Electrons at fillings 1/5, 3/8 and 4/7 of the n = 1 Landau level, with Yukawa repulsion

Spin-polarized electrons on the infinite plane are confined to the n = 1 Landau level, with ν particles per flux quantum. Lengths are in magnetic lengths ℓ, and energies in e²/ℓ. The pair potential is v(r) = exp(−0.6r)/r, with transform v̂(k) = 2π/√(k² + 0.36). The level's form factor is F = 1 − (1/2)x, with x = k². We bound ε, the least interaction energy per particle less the uniform mean field, in this projected model.

Bounds are rounded outwards: lower ones and their terms down, and upper ones (the trial states' energies) up. Gaps and percentages come from the printed numbers.

The guiding centres Rⱼ have a structure factor s = ⟨|Σⱼ exp(ik·Rⱼ)|²⟩/N ≥ 0, averaged over angles and without the mean density's peak. Write x = k² and [f] = ∫s f exp(−x/2) dx. A particle has on average aₘ = 2ν − 2(−1)ᵐ + [Lₘ] ≥ 0 partners of relative angular momentum m, with Laguerre's Lₘ(x). The statistics make aₘ = 0 for even m. Pairs of holes can't be negative in number either, so aₘ ≥ 8 − 4/ν for odd m. With U = (1 − (1/2)x)² v̂/(4π), ε = ε₀ + [U]/2, where ε₀ = −½∫U exp(−x/2) dx = −0.29405, rounded down. Since s ≥ 0, any W ≤ U has [W] ≤ [U]. A certificate is a W whose moment the constraints bound from below. Interval arithmetic proves each inequality for all x > 0.

Those are the pair constraints. For three-fermion operators O, ⟨O†O + OO†⟩ ≥ 0 gives matrix conditions on the same unknowns. T2 is for a pair with odd m and a hole with angular momentum j about it, up to some m + j. Its diagonal is aₘ/4 + [ψ] ≥ 1, where ψ = 2(i!/(i + l)!) xˡ Lᵢ⁽ˡ⁾(x)² exp(−x/2), i = min(m, j) and l = |m − j|. T1 is for three particles, up to some total angular momentum, and starts with 3a₁ + a₃ ≥ 16 − 16/(3ν).

ν = 1/5.
W = 0.144L₀ + 0.031L₁ + 0.109L₂ + 0.019L₃ = 0.303 − 0.306x + 0.166x²/2 − 0.019x³/6 ≤ U

x | 0.5 | 1 | 1.8 | 4 | 7.6 | 10 | 15
U | 0.3033 | 0.1072 | 0.0034 | 0.2395 | 1.389 | 2.485 | 5.390
W | 0.1704 | 0.0768 | 0.0027 | 0.2043 | 1.381 | 2.376 | 3.701

So [W] = 0.406 − 0.606ν + 0.031a₁ + 0.019a₃, and ε ≥ −0.29405 + 0.14240 = −0.15165.

ν = 3/8. Use T2 for m = 1 and j = 2, with ψ = x(2 − x)² exp(−x/2). The optimum with pair constraints alone violates it, with a₁/4 + [ψ] = 0.726.
W = 0.0939L₀ + 0.007025L₁ + 0.0847L₂ + 0.0066L₃ + 0.0281ψ = 0.192225 − 0.196225x + 0.1045x²/2 − 0.0066x³/6 + 0.0281ψ ≤ U

x | 0.5 | 1 | 2 | 4 | 6.2 | 12.2
U | 0.3033 | 0.1072 | 0 | 0.2395 | 0.8609 | 3.670
W | 0.1317 | 0.0642 | −0.00003 | 0.2338 | 0.8604 | 3.658

So [W] = 0.35805 − 0.38445ν + 0.0066a₃ + 0.0281(a₁/4 + [ψ] − 1), and ε ≥ −0.29405 + 0.10694 = −0.18711.

ν = 4/7. Use T2 for m = 1 and j = 2, with ψ = x(2 − x)² exp(−x/2). The optimum with pair constraints alone violates it, with a₁/4 + [ψ] = 0.771.
W = 0.1024L₀ + 0.0147L₁ + 0.0866L₂ + 0.0069L₃ + 0.0312ψ = 0.2106 − 0.2086x + 0.1073x²/2 − 0.0069x³/6 + 0.0312ψ ≤ U

x | 0.5 | 1 | 1.8 | 4 | 6.6 | 12.1
U | 0.3033 | 0.1072 | 0.0034 | 0.2395 | 1.003 | 3.612
W | 0.1469 | 0.0734 | 0.0032 | 0.2286 | 1.001 | 3.595

So [W] ≥ 0.14524 + 0.0046(a₃ − 1) + 0.0312(a₁/4 + [ψ] − 1) + 0.0023(3a₁ + a₃ − 20/3), and ε ≥ −0.29405 + 0.07262 = −0.22143.

Upper bounds come from Hartree–Fock states. Uniform occupation gives νε₀, and each density wave adds its direct energy less its exchange. Laughlin's 1/p state has aₘ = 0 for m < p, so its energy is at most the largest that the constraints then allow. One crystal that converged poorly is left out.

State | ν = 1/5 | ν = 3/8 | ν = 4/7
uniform occupation | −0.0588 | −0.1102 | −0.1680
stripes | −0.1102 (period 5.1) | −0.1592 (period 4.9) | −0.2023 (period 4.9)
triangular Wigner crystal | −0.1271 | −0.1594 | −0.1994 (of holes)
Laughlin fluid | −0.0982 (1/5) | – | –
triangular crystal of 2-particle bubbles | – | −0.1625 | −0.2045 (of holes)
triangular crystal of 3-particle bubbles | – | −0.1453 | −0.1967 (of holes)
domains of Laughlin's 1/3 and 2/3 | – | −0.1055 | −0.1550

Optimized lower bounds follow, first from the pair constraints up to a given m, and last with one group of them left out.

Constraints | ν = 1/5 | ν = 3/8 | ν = 4/7 | Time
s ≥ 0 alone | −0.2941 | −0.2941 | −0.2941 | –
m ≤ 1 | −0.2941 | −0.2941 | −0.2941 | 0.05 s
m ≤ 3 | −0.1504 | −0.1911 | −0.2249 | 0.09 s
m ≤ 5 | −0.1397 | −0.1908 | −0.2248 | 0.1 s
m ≤ 7 | −0.1383 | −0.1905 | −0.2248 | 0.2 s
m ≤ 11 | −0.1383 | −0.1902 | −0.2245 | 0.2 s
m ≤ 15 | −0.1381 | −0.1901 | −0.2244 | 0.3 s
m ≤ 19 | −0.1380 | −0.1901 | −0.2244 | 0.3 s
pairs and T1 to 15 | −0.1380 | −0.1888 | −0.2207 | 0.3 s
pairs and T2 to 4 | −0.1380 | −0.1868 | −0.2210 | 0.2 s
pairs and T2 to 10 | −0.1376 | −0.1816 | −0.2171 | 0.5 s
pairs and T1 to 15 and T2 to 16 | −0.1365 | −0.1792 | −0.2153 | 1.6 s
m ≤ 19 without the statistics' zeros | −0.1381 | −0.1904 | −0.2247 | –
m ≤ 19 without aₘ ≥ 0 | −0.1690 | −0.1964 | −0.2244 | –
m ≤ 19 without hole pairs | – | – | −0.2268 | –

With gaps relative to the best trial state's gain over uniform occupation:
At ν = 1/5, −0.1365 ≤ ε ≤ −0.1271 (14%); T1 and T2 close 14% of the gap that pairs leave.
At ν = 3/8, −0.1792 ≤ ε ≤ −0.1625 (32%); T1 and T2 close 39% of the gap that pairs leave.
At ν = 4/7, −0.2153 ≤ ε ≤ −0.2045 (30%); T1 and T2 close 46% of the gap that pairs leave.

The first amplitudes at the relaxations' optima are uncertified, and 0 means under 0.0005.

m | 1 | 3 | 5 | 7
pseudopotential Vₘ | 0.127 | 0.0756 | 0.0285 | 0.0142
ν = 1/5: aₘ with pair constraints | 0 | 0 | 0 | 0.83
with T1 and T2 | 0 | 0 | 0.26 | 1.37
in the best trial state | 0.01 | 0.17 | 0.71 | 1.39
ν = 3/8: aₘ with pair constraints | 0.45 | 0 | 5.12 | 1.57
with T1 and T2 | 0.89 | 0.10 | 2.96 | 1.68
in the best trial state | 1.09 | 0.66 | 1.48 | 1.92
ν = 4/7: aₘ with pair constraints | 1.66 | 1.00 | 4.89 | 2.25
with T1 and T2 | 1.87 | 1.33 | 3.28 | 2.41
in the best trial state | 1.91 | 1.82 | 2.41 | 2.66